Band bottom of a hexagonal array of quantum dots with plane group p6

A particle in the infinite continuum has H = −∇²/(4π²) + V. The cell is spanned by two unit vectors 120° apart. With centres in fractional coordinates, V = −10 in discs of radius 0.12 centred at (0.1, 0.7), (0.3, 0.4), (0.4, 0.1), (0.6, 0.9), (0.7, 0.6) and (0.9, 0.3); and V = 0 elsewhere. Bound its least energy E₀.

Bounds are rounded outwards (lower ones down, upper ones up), and each term in a sum's upper bound is rounded up. Percentage widths come from the printed numbers.

The discs fill f = 6×π×0.12²/(√3/2) ≈ 0.31342 of the cell. So ⟨V⟩ ≈ −3.1342, its variance is σ² ≈ 21.52, and −10 ≤ E₀ ≤ −3.13. Wave vectors are listed in the reciprocal basis, so exp(2πi G·r) is periodic for integers G = (h, j), and |G|² = (4/3)[h² + hj + j²]. The ground state is periodic, and every wave but the constant has kinetic energy t = |G|² ≥ 4/3. Temple's bound fails, since 4/3 − 10 doesn't exceed ⟨V⟩. Capping all those t at 4/3 lowers H to 4/3 + V minus 4/3 times the projector on the constant. So E is a lower bound if 4/3 + V − E is positive, with harmonic mean at least 4/3. At E = −9.13 that mean is 1/(0.31342/(4/3 − 0.87) + 0.68658/(4/3 + 9.13)) ≈ 1.348.

The Fourier coefficients are V(G) = V f F S, where F = 2J₁(x)/x at x = 2π|G| × radius, and S is the mean of exp(−2πi G·r) over the centres. Let w sum |V(G)|² over a set of equivalent G, so that by Parseval the w total σ². Off the constant, H ≥ t − 10, so by the Schur complement any E below −26/3 with Σ w/(t − 10 − E) ≤ ⟨V⟩ − E is a lower bound. Try E = −8.86, with F and w calculated from unrounded values:

G | count | t | x | F | S | w | w/(t − 1.14) ≤
(1, 0) | 6 | 4/3 | 0.87 | 0.908 | −0.103 | 0.516 | 2.669
(1, 1) | 6 | 4 | 1.51 | 0.741 | −0.333 | 3.600 | 1.259
(2, 0) | 6 | 16/3 | 1.74 | 0.666 | −0.064 | 0.106 | 0.026
(1, 2) | 6 | 28/3 | 2.30 | 0.468 | −0.333 | 1.436 | 0.176
(2, 1) | 6 | 28/3 | 2.30 | 0.468 | 0.873 | 9.8403 | 1.202
(3, 0) | 6 | 12 | 2.61 | 0.358 | 0.270 | 0.549 | 0.051
(2, 2) | 6 | 16 | 3.02 | 0.221 | −0.206 | 0.122 | 0.009
(1, 3) | 6 | 52/3 | 3.14 | 0.182 | −0.333 | 0.217 | 0.014
(3, 1) | 6 | 52/3 | 3.14 | 0.182 | 0.127 | 0.0316 | 0.002

The remaining 5.10, or 24% of σ², has t ≥ 64/3 and adds at most 0.253. The total, 5.661, is under ⟨V⟩ − E ≥ 5.725, so E₀ ≥ −8.86, which beats −9.13.

In real space, cut out a disc of radius 0.173 around each dot, with a free (Neumann) wall, which can only lower the energy. These don't overlap, and H ≥ 0 between them. At E = −6.25 the radial solution J₀(qr) has q ≈ 12.167, no node, and u′/u ≈ −12.58 at r = 0.12. The outer solution, with decay rate 15.71 and no slope at the wall, has the lower value −12.61 there. Joined, they make a positive u with Hu ≥ Eu, so E₀ ≥ −6.25, which is better than −8.86.

Now keep all waves below t = Λ, and write [g] for a function's matrix in them. Schur's bound subtracts ([V²] − [V]²)/(Λ − 10 − E) from [V]. Capping the kinetic energy at Λ replaces [V] by [1/(Λ + V − E)]⁻¹ − Λ + E, since a positive g is at least [1/g]⁻¹. Either way, E is a lower bound if t plus that matrix has no eigenvalue below E.

waves | Λ | Ritz (upper) | Schur | capped | width/(⟨V⟩ − E₀) | time
1 | 4/3 | −3.13 | −11.31 | −9.13 | 235% | 4 ms
7 | 4 | −3.27 | −9.55 | −7.69 | 173% | 5 ms
19 | 28/3 | −4.13 | −7.39 | −6.20 | 81% | 5 ms
73 | 28 | −5.64 | −5.85 | −5.82 | 7.0% | 12 ms
199 | 76 | −5.678 | −5.723 | −5.720 | 1.6% | 54 ms
595 | 676/3 | −5.6890 | −5.6976 | −5.6974 | 0.33% | 0.8 s

So −5.6974 ≤ E₀ ≤ −5.6890. The table's percentages take ⟨V⟩ − E₀ as 2.5548. From 73 waves on, the width falls about as Λ^−1.5. The Ritz state has kinetic energy 2.0, and 77% of its weight in the discs, which fill 31%.

Second-order perturbation theory has Σw/t ≈ 0.387 + 0.900 + 0.020 + 0.154 + 1.054 + 0.046 + 0.008 + 0.013 + 0.002, plus at most 0.240. Its energy, in [−5.96, −5.71], is provably too low.

At other strengths:

V scaled by | ⟨V⟩ | capped, one wave | E₀ from 199 waves
−1 | 3.13 | 0.38 | [1.306, 1.318]
0.25 | −0.78 | −1.77 | [−0.957, −0.953]
1 | −3.13 | −9.13 | [−5.720, −5.678]
4 | −12.54 | −39.10 | [−33.32, −33.03]